Freezing one spin at a time: a lower bound for an eight-site piece of the triangular lattice in the attractive Hubbard model

The sites, with one orbital each, lie on a triangular grid:

 1
   2   3   4
 5   6   7
           8

The 11 nearest-neighbour bonds are 1–2–3–4, 5–6–7–8, 2–5, 2–6, 3–6, 3–7 and 4–7. The Hamiltonian is H = −t Σ hᵢⱼ + U Σ nᵢ↑nᵢ↓, where hᵢⱼ = Σσ (c†ᵢσ cⱼσ + h.c.) hops along a bond. Here t = 1 and U = −4, so energies are in units of t.

We bound E₀, the lowest energy of this finite lattice model with eight electrons, from below using only 8×8 matrices.

Bounds are rounded outwards (lower ones down, upper ones up), unless marked “about”. Gaps and percentages come from the printed numbers.

The one-electron levels are −3.287, −1.532, −0.347, −0.259, 0.606, 1, 1.879 and 1.940, so eight free electrons close a shell below a gap of 0.865. Minimizing the one-body part and the interaction separately gives about −26.85. From above, the best determinant found gives −20.605 and a Lanczos vector of spin 0 over 4900 determinants gives E₀ ≤ −21.594, a correlation energy of 0.989.

Every multiplet has a state with four electrons of each spin. Write H = H↑ + H↓, where H↑ has the up spins' one-body terms and half of the interaction. The down electrons don't move in H↑ (a Falicov–Kimball model), so its minimum is found by freezing them on four sites, lowering those by 2, and filling the lowest four levels. H↓ has the same minimum. There are 70 patterns, in 38 symmetry classes, and all were bounded in interval arithmetic in <0.01 s. These are the lowest eight and the highest two. A bond is cut if just one of its ends holds a frozen electron.

frozen on | equivalent patterns | bonds cut | moving electrons there | energy ≥
{1, 3, 5, 8} | 2 | 8 | 3.23 | −11.0876
{1, 2, 4, 8} | 2 | 6 | 3.13 | −10.9646
{1, 4, 5, 8} | 1 | 6 | 3.12 | −10.9609
{1, 3, 5, 7} | 2 | 9 | 3.27 | −10.8795
{1, 3, 6, 8} | 1 | 8 | 3.14 | −10.8430
{1, 2, 7, 8} | 1 | 6 | 3.15 | −10.8062
{1, 3, 4, 8} | 2 | 6 | 3.05 | −10.7803
{1, 2, 3, 8} | 2 | 6 | 3.08 | −10.7718
{2, 3, 4, 6} | 2 | 6 | 3.31 | −10.0230
{2, 3, 5, 6} | 2 | 4 | 3.24 | −9.9485

With {1, 3, 5, 8} frozen, the filled levels are −4.171, −2.687, −2.126 and −2.103, and the next is −0.096. Before rounding, the filled levels add up to the table's first energy, so E₀ ≥ 2×(−11.0876) = −22.1752. That closes 89% of the distance from −26.85 to the upper bound and leaves 59% of the correlation energy.

Nothing yet makes the frozen and the moving electrons share one density, as the two spins do at Sᶻ = 0 in any multiplet. Adding Σ wᵢ(nᵢ↑ − nᵢ↓) to H↑ and subtracting it from H↓ leaves H unchanged, and keeps the halves mirror images. A moving electron now pays wᵢ and a frozen one −wᵢ. The table gives mean densities per spin and site for the pattern above, each rounded on its own, and tuned values of w, with w₁ = 0.

equivalent sites | frozen | moving | trial state | w
1, 8 | 1 | 0.90 | 0.85 | 0
2, 7 | 0 | 0.23 | 0.34 | 0.57
3, 6 | 1/2 | 0.42 | 0.35 | 0.42
4, 5 | 1/2 | 0.46 | 0.45 | 0.27

lowest patterns now | bonds cut | filled levels' sum ≥ | Σw over the pattern | energy ≥
{1, 3, 5, 8} | 8 | −10.2500 | 0.69 | −10.9400
{1, 3, 5, 7} | 9 | −9.6776 | 1.26 | −10.9376
{1, 2, 4, 7} | 7 | −9.5235 | 1.41 | −10.9335
{1, 2, 7, 8} | 6 | −9.7919 | 1.14 | −10.9319
{1, 2, 4, 8} | 6 | −10.0740 | 0.84 | −10.9140
{2, 4, 5, 7} | 8 | −9.1660 | 1.68 | −10.8460

So E₀ ≥ 2×(−10.9400) = −21.8800, and the gap shrinks by 51%, to 29% of the correlation energy. For other U and electron numbers N the same steps give:

U | N | a lowest pattern at w = 0 | bonds cut | E₀ ≥ | with tuned w | E₀ ≤ (determinant)
0.5 | 8 | {2, 3, 6, 7} | 6 | −10.048 | −9.843 | −9.790
2 | 8 | {2, 3, 5, 7} | 8 | −8.053 | −7.518 | −6.679
4 | 8 | {2, 3, 5, 7} | 8 | −6.176 | −5.713 | −4.091
8 | 8 | {2, 3, 5, 7} | 8 | −3.961 | −3.739 | −2.195
16 | 8 | {1, 3, 5, 7} | 9 | −2.125 | −2.123 | −1.118
−4 | 2 | {3} | 4 | −7.958 | −7.775 | −7.345
−4 | 4 | {2, 7} | 8 | −13.889 | −13.382 | −12.457
−4 | 6 | {1, 5, 7} | 7 | −17.894 | −17.764 | −16.376
−4 | 10 | {1, 3, 4, 5, 8} | 8 | −25.680 | −25.155 | −24.170
−4 | 12 | {1, 2, 4, 5, 6, 8} | 6 | −28.250 | −27.920 | −27.050
−4 | 14 | {1, 2, 3, 4, 5, 6, 8} | 4 | −30.207 | −29.994 | −29.578